Bottom of the lowest band, from local energies, in a tetragonal lattice with space group P4₂/mnm

A particle in the infinite continuum has H = −∇² + V, where

V = 0.8 C₁ − 0.8 C₂
C₁ = cos x cos z + cos y cos z
C₂ = sin x sin y cos z

The coordinates are the phases bᵢ·r of the cell's reciprocal basis, so ∇² = ∂x² + ∂y² + 0.75∂z², with energies in units of ħ²b₁²/2m. Reciprocal vectors G = (h, j, l) have integer entries, and |G|² = h² + j² + 0.75l². Bound the least energy E₀, which is measured from V's mean.

Bounds are rounded outwards (lower ones down, upper ones up). Percentages come from the printed numbers.

Term by term V ≥ −(0.8×2 + 0.8×1) = −2.4, and subdividing the cell proves V ≥ v = −1.61. To improve on E₀ ≥ −1.61, write H = (∇ + ∇S)†·(∇ + ∇S) + ε, with S real and periodic. Here ε = V + ∇²S − |∇S|² is the local energy of exp(−S). The first term is nonnegative and annihilates exp(−S), so min ε ≤ E₀ ≤ max ε (Barta).

Build S from C₁ and C₂. Each symmetrized wave C below has −∇²C = tC, so its coefficient in ∇Cᵢ·∇Cⱼ is that in CᵢCⱼ times (tᵢ + tⱼ − t)/2.

wave | t | size at most
C₁ | 1.75 | 2
C₂ | 2.75 | 1
C₃ = cos x cos y | 2 | 1
C₄ = cos 2z | 3 | 1
C₅ = cos 2x + cos 2y | 4 | 2
C₆ = sin 2x sin y + sin x sin 2y | 5 | 2
C₇ = cos x cos y cos 2z | 5 | 1
C₈ = cos 2x cos 2z + cos 2y cos 2z | 7 | 2
C₉ = cos 2x cos 2y | 8 | 1
C₁₀ = sin 2x sin y cos 2z + sin x sin 2y cos 2z | 8 | 2
C₁₁ = cos 2x cos 2y cos 2z | 11 | 1

C₁² = 1/2 + C₃ + (1/2) C₄ + (1/4) C₅ + C₇ + (1/4) C₈, so |∇C₁|² = 7/8 + (3/4) C₃ + (1/8) C₄ − (1/16) C₅ − (3/4) C₇ − (7/16) C₈
C₁C₂ = (1/4) C₆ + (1/4) C₁₀, so ∇C₁·∇C₂ = −(1/16) C₆ − (7/16) C₁₀
C₂² = 1/8 + (1/8) C₄ − (1/8) C₅ − (1/8) C₈ + (1/8) C₉ + (1/8) C₁₁, so |∇C₂|² = 11/32 + (5/32) C₄ − (3/32) C₅ + (3/32) C₈ − (5/32) C₉ − (11/32) C₁₁

For S = s₁C₁ + s₂C₂, ε has mean −0.875 s₁² − 0.34375 s₂², and its terms include C₁ times 0.8 − 1.75 s₁ and C₂ times −0.8 − 2.75 s₂.

The coefficients 16/35 and −16/55 would make ∇²S cancel V. Tuned for a term-by-term estimate, S = 0.42 C₁ − 0.29 C₂ gives
ε = −0.183259375 + 0.065 C₁ − 0.0025 C₂ − 0.1323 C₃ − 0.035190625 C₄ + 0.018909375 C₅ − 0.015225 C₆ + 0.1323 C₇ + 0.069290625 C₈ + 0.013140625 C₉ − 0.106575 C₁₀ + 0.028909375 C₁₁.
The waves add up to at most 0.8944 in size, so E₀ ≥ −1.078.

Tuned for the true minimum, S = 0.36 C₁ − 0.23 C₂ gives
ε = −0.131584375 + 0.17 C₁ − 0.1675 C₂ − 0.0972 C₃ − 0.024465625 C₄ + 0.013059375 C₅ − 0.01035 C₆ + 0.0972 C₇ + 0.051740625 C₈ + 0.008265625 C₉ − 0.07245 C₁₀ + 0.018184375 C₁₁.
At (π/2, π/2, 0), ε ≈ −0.427, and subdivision proves −0.464 ≤ ε ≤ 0.35 everywhere.

Since min ε is concave in S, it can be maximized numerically, and then proved by subdivision. The listed waves join S in order of their terms' sizes in the last ε above. The shortfall is measured from the upper end of −0.21707 ≤ E₀ ≤ −0.21706, which Ritz's method and a Schur complement give in 712 fully symmetric functions (the ground state is positive, so it has that symmetry).

waves in S | rounded coefficients of C₁, C₂ | E₀ ≥ | relative shortfall | time
C₁ and C₂ | 0.35, −0.23 | −0.463 | 113% | 36 ms
+ C₈, C₁₀ | 0.42, −0.26 | −0.330 | 52% | 0.1 s
+ C₃, C₅, C₇ | 0.44, −0.27 | −0.303 | 40% | 0.3 s
+ C₄, C₆, C₉, C₁₁ | 0.43, −0.28 | −0.268 | 23% | 2.6 s
+ 11 more from the previous row's ε | 0.45, −0.29 | −0.2270 | 4.6% | 0.6 s
+ 22 more from the previous row's ε | 0.46, −0.29 | −0.2188 | 0.80% | 1.4 s

Second-order perturbation theory gives −0.8²×(1/2)/1.75 − 0.8²×(1/8)/2.75 ≈ −0.2119, which is provably too high, by about 2.4% of |E₀|.

Scale V by λ, and compare the first row's bound and relative shortfall with those of the Schur complement on the 4 functions of least t, which lowers λV among the rest to a floor proved afresh for each λ. Barta's bounds use the unrounded coefficients.

λ | E₀ at most | floor of λV | rounded coefficients in S | Barta | Schur
0.25 | −0.0132750 | −0.401 | 0.11, −0.071 | −0.0379 (185%) | −0.0132819 (0.052%)
1 | −0.21706 | −1.61 | 0.35, −0.23 | −0.463 (113%) | −0.2266 (4.4%)
4 | −2.86 | −6.41 | 0.88, −0.57 | −3.52 (23%) | −4.60 (61%)
16 | −18.34 | −25.7 | 1.9, −1.3 | −19.12 (4.3%) | −27.6 (50%)

Barta's bound is the higher only at λ = 4 and 16.